Energy bounds for the spin-½ Heisenberg chain with bonds from the substitution A → AAB, B → ABB

An infinite chain has spins Sₙ of length ½ (ħ = 1). A bond of type A adds 0.75 Sₙ·Sₙ₊₁ to H, and one of type B adds Sₙ·Sₙ₊₁. The letters are those of the infinite word that A → AAB, B → ABB generates. Bound the ground-state energy per site, e.

Bounds are rounded outwards (lower ones down, upper ones up). Gaps come from the printed bounds.

The word begins AABAABABBAABAABABBAABABB. The letter counts transform by [[2, 1], [1, 2]], with leading eigenvalue 3, so A and B have frequencies 1/2 and 1/2. Counting longer words in the substituted ones gives theirs likewise. Share each term equally among the windows of three spins that hold it. H is the sum of the windows' operators, so e is at least the mean of their lowest levels.

bonds | frequency | operator | lowest level
AA | 1/6 | 0.375 S₁·S₂ + 0.375 S₂·S₃ | −0.375
AB | 1/3 | 0.375 S₁·S₂ + 0.5 S₂·S₃ | −(7 + 2√13)/32 ≈ −0.4441
BA | 1/3 | 0.5 S₁·S₂ + 0.375 S₂·S₃ | −(7 + 2√13)/32 ≈ −0.4441
BB | 1/6 | 0.5 S₁·S₂ + 0.5 S₂·S₃ | −0.5

So e ≥ −0.4419.

On five spins equal shares give −0.4255. Shares may depend on the word, if they still add up along the chain. These optimized and rounded ones do better:

bonds | frequency | operator | lowest level
AABA | 1/6 | 0 | 0
ABAA | 1/18 | 0.45 S₁·S₂ + S₂·S₃ + 0.75 S₃·S₄ + 0.3 S₄·S₅ | −1.1731
ABAB | 1/9 | 0.45 S₁·S₂ + 0.95 S₂·S₃ + 0.6 S₃·S₄ + 0.3 S₄·S₅ | −1.0858
ABBA | 1/6 | 0.05 S₁·S₂ + 0.15 S₂·S₃ + 0.2 S₃·S₄ + 0.05 S₄·S₅ | −0.2152
BAAB | 1/6 | 0 | 0
BABB | 1/6 | 0.05 S₁·S₂ + 0.1 S₂·S₃ + 0.1 S₃·S₄ + 0.05 S₄·S₅ | −(2 + √13)/40 ≈ −0.1401
BBAA | 1/9 | 0.45 S₁·S₂ + 0.75 S₂·S₃ + 0.7 S₃·S₄ + 0.3 S₄·S₅ | −1.0329
BBAB | 1/18 | 0.45 S₁·S₂ + 0.7 S₂·S₃ + 0.55 S₃·S₄ + 0.3 S₄·S₅ | −0.9375

So e ≥ −0.4119.

From above, cut the chain into blocks in symmetrized ground states, so that cut bonds average to zero. For example, open blocks have ground energies −0.563 for A, −0.750 for B, −1.385 for AAB, −1.286 for ABA, −1.448 for ABB and −1.563 for BAB. Optimized cuts give e ≤ −0.328 for blocks of up to 2 spins, −0.357 for 4, −0.372 for 6, −0.373 for 8, −0.377 for 10, −0.380 for 12 and −0.382 for 14. With up to six, the main blocks are BBAAB (33% of the spins), ABABB (30%) and BBABB (18%). After 6 substitutions A and B become blocks of 729 and 729 spins that tile the chain with the frequencies of A and B. On them, matrix-product states of bond dimension 16 have energies of at most −284.56 and −284.67, so the mean energy over the mean length gives e ≤ −0.390.

In the optimized lower bounds below, each window may pass to the next any operator on their common spins, which can beat the shares printed above. A gap is the distance to −0.390, as a fraction of |e| ≈ 0.390.

spins | words | equal shares | gap | optimized | gap | time
3 | 4 | −0.4419 | 13% | −0.4419 | 13% | 0.09 s
4 | 6 | −0.474 | 22% | −0.440 | 13% | 0.2 s
5 | 8 | −0.4255 | 9.1% | −0.411 | 5.4% | 0.3 s
6 | 10 | −0.439 | 13% | −0.411 | 5.4% | 0.6 s
7 | 12 | −0.417 | 6.9% | −0.401 | 2.8% | 2 s
8 | 14 | −0.425 | 9.0% | −0.401 | 2.8% | 8 s

Hence −0.401 ≤ e ≤ −0.390. The lower bound comes from the optimized windows of seven spins in this table, by a separate certificate that is not printed.